Squares of differential operators for a position-dependent mass

(a) On the line, with p = −i d/dx, let H = 2px²p + p² + x⁴ + 3x. Enclose E₀, the infimum of ⟨H⟩.
(b) As in (a), with H = 4px²p + p² + x⁴ + 3x.

Bounds are rounded outwards (lower ones down, upper ones up). Gaps and percentages come from the rounded numbers as printed.

(a) H is real, so take ψ real. Products are reduced by parts: ∫fψψ′ = −½∫f′ψ².

The squares
  ‖x²ψ − (2/3)ψ′ − (2/3)ψ‖² = ⟨(4/9)p² + x⁴ − (4/3)x² + (4/3)x + 4/9⟩
  2‖xψ′‖² = ⟨2px²p⟩
  (5/9)‖ψ′ + (3/2)xψ + ψ‖² = ⟨(5/9)p² + (5/4)x² + (5/3)x − 5/18⟩
  (1/12)‖xψ‖² = ⟨(1/12)x²⟩
add up to ⟨H + 1/6⟩, so E₀ ≥ −1/6 > −0.17.

Mixing xψ′ into the squares does better:
  ‖x²ψ + (7/5)xψ′ + (1/10)ψ′ + (1/4)ψ‖² = ⟨(49/25)px²p + (7/25)pxp + (1/100)p² + x⁴ − (37/10)x² − (1/5)x − 23/80⟩
  (1/25)‖xψ′ − (7/2)ψ′ − (25/4)xψ − (15/8)ψ‖² = ⟨(1/25)px²p − (7/25)pxp + (49/100)p² + (25/16)x² + (23/16)x − 211/320⟩
  (1/2)‖ψ′ + (41/20)xψ + (33/40)ψ‖² = ⟨(1/2)p² + (1681/800)x² + (1353/800)x − 2191/3200⟩
  (29/800)‖xψ + (57/58)ψ‖² = ⟨(29/800)x² + (57/800)x + 3249/92800⟩
These add up to ⟨H − 463/290⟩, so E₀ ≥ 463/290 > 1.59.

The state e^(−3(x + 1/2)²/4) has ⟨px²p⟩ = 15/16, ⟨p²⟩ = 3/4, ⟨x⁴⟩ = 43/48 and ⟨x⟩ = −1/2, so E₀ ≤ 15/8 + 3/4 + 43/48 − 3/2 = 97/48 < 2.03.

So 1.59 ≤ E₀ ≤ 2.03, a gap of 15% of the height above the least value of H's Weyl symbol (2.89). Numerically (uncertified) E₀ ≈ 1.847. On the same scale the lower bounds −0.17 and 1.59 miss it by 70% and 8.9%, and the upper by 6.3%.

(b) The squares
  ‖x²ψ − (2/3)ψ′ − (2/3)ψ‖² = ⟨(4/9)p² + x⁴ − (4/3)x² + (4/3)x + 4/9⟩
  4‖xψ′‖² = ⟨4px²p⟩
  (5/9)‖ψ′ + (3/2)xψ + ψ‖² = ⟨(5/9)p² + (5/4)x² + (5/3)x − 5/18⟩
  (1/12)‖xψ‖² = ⟨(1/12)x²⟩
add up to ⟨H + 1/6⟩, so E₀ ≥ −1/6 > −0.17.

Mixing xψ′ into the squares does better:
  ‖x²ψ + (23/12)xψ′ + (1/6)ψ′ + (7/12)ψ‖² = ⟨(529/144)px²p + (23/36)pxp + (1/36)p² + x⁴ − (55/12)x² − (1/3)x − 7/9⟩
  (47/144)‖xψ′ − (46/47)ψ′ − (120/47)xψ − (5/47)ψ‖² = ⟨(47/144)px²p − (23/36)pxp + (529/1692)p² + (100/47)x² + (260/141)x − 1315/1692⟩
  (31/47)‖ψ′ + (715/372)xψ + (52/93)ψ‖² = ⟨(31/47)p² + (511225/209808)x² + (18590/13113)x − 55679/52452⟩
  (85/4464)‖xψ + (32/17)ψ‖² = ⟨(85/4464)x² + (20/279)x + 320/4743⟩
These add up to ⟨H − 130/51⟩, so E₀ ≥ 130/51 > 2.54.

The state e^(−3(x + 1/4)²/4) has ⟨px²p⟩ = 51/64, ⟨p²⟩ = 3/4, ⟨x⁴⟩ = 355/768 and ⟨x⟩ = −1/4, so E₀ ≤ 51/16 + 3/4 + 355/768 − 3/4 = 2803/768 < 3.65.

So 2.54 ≤ E₀ ≤ 3.65, a gap of 34% of the height above the least value of H's Weyl symbol (3.24). Numerically (uncertified) E₀ ≈ 3.196. On the same scale the lower bounds −0.17 and 2.54 miss it by 104% and 20%, and the upper by 14%.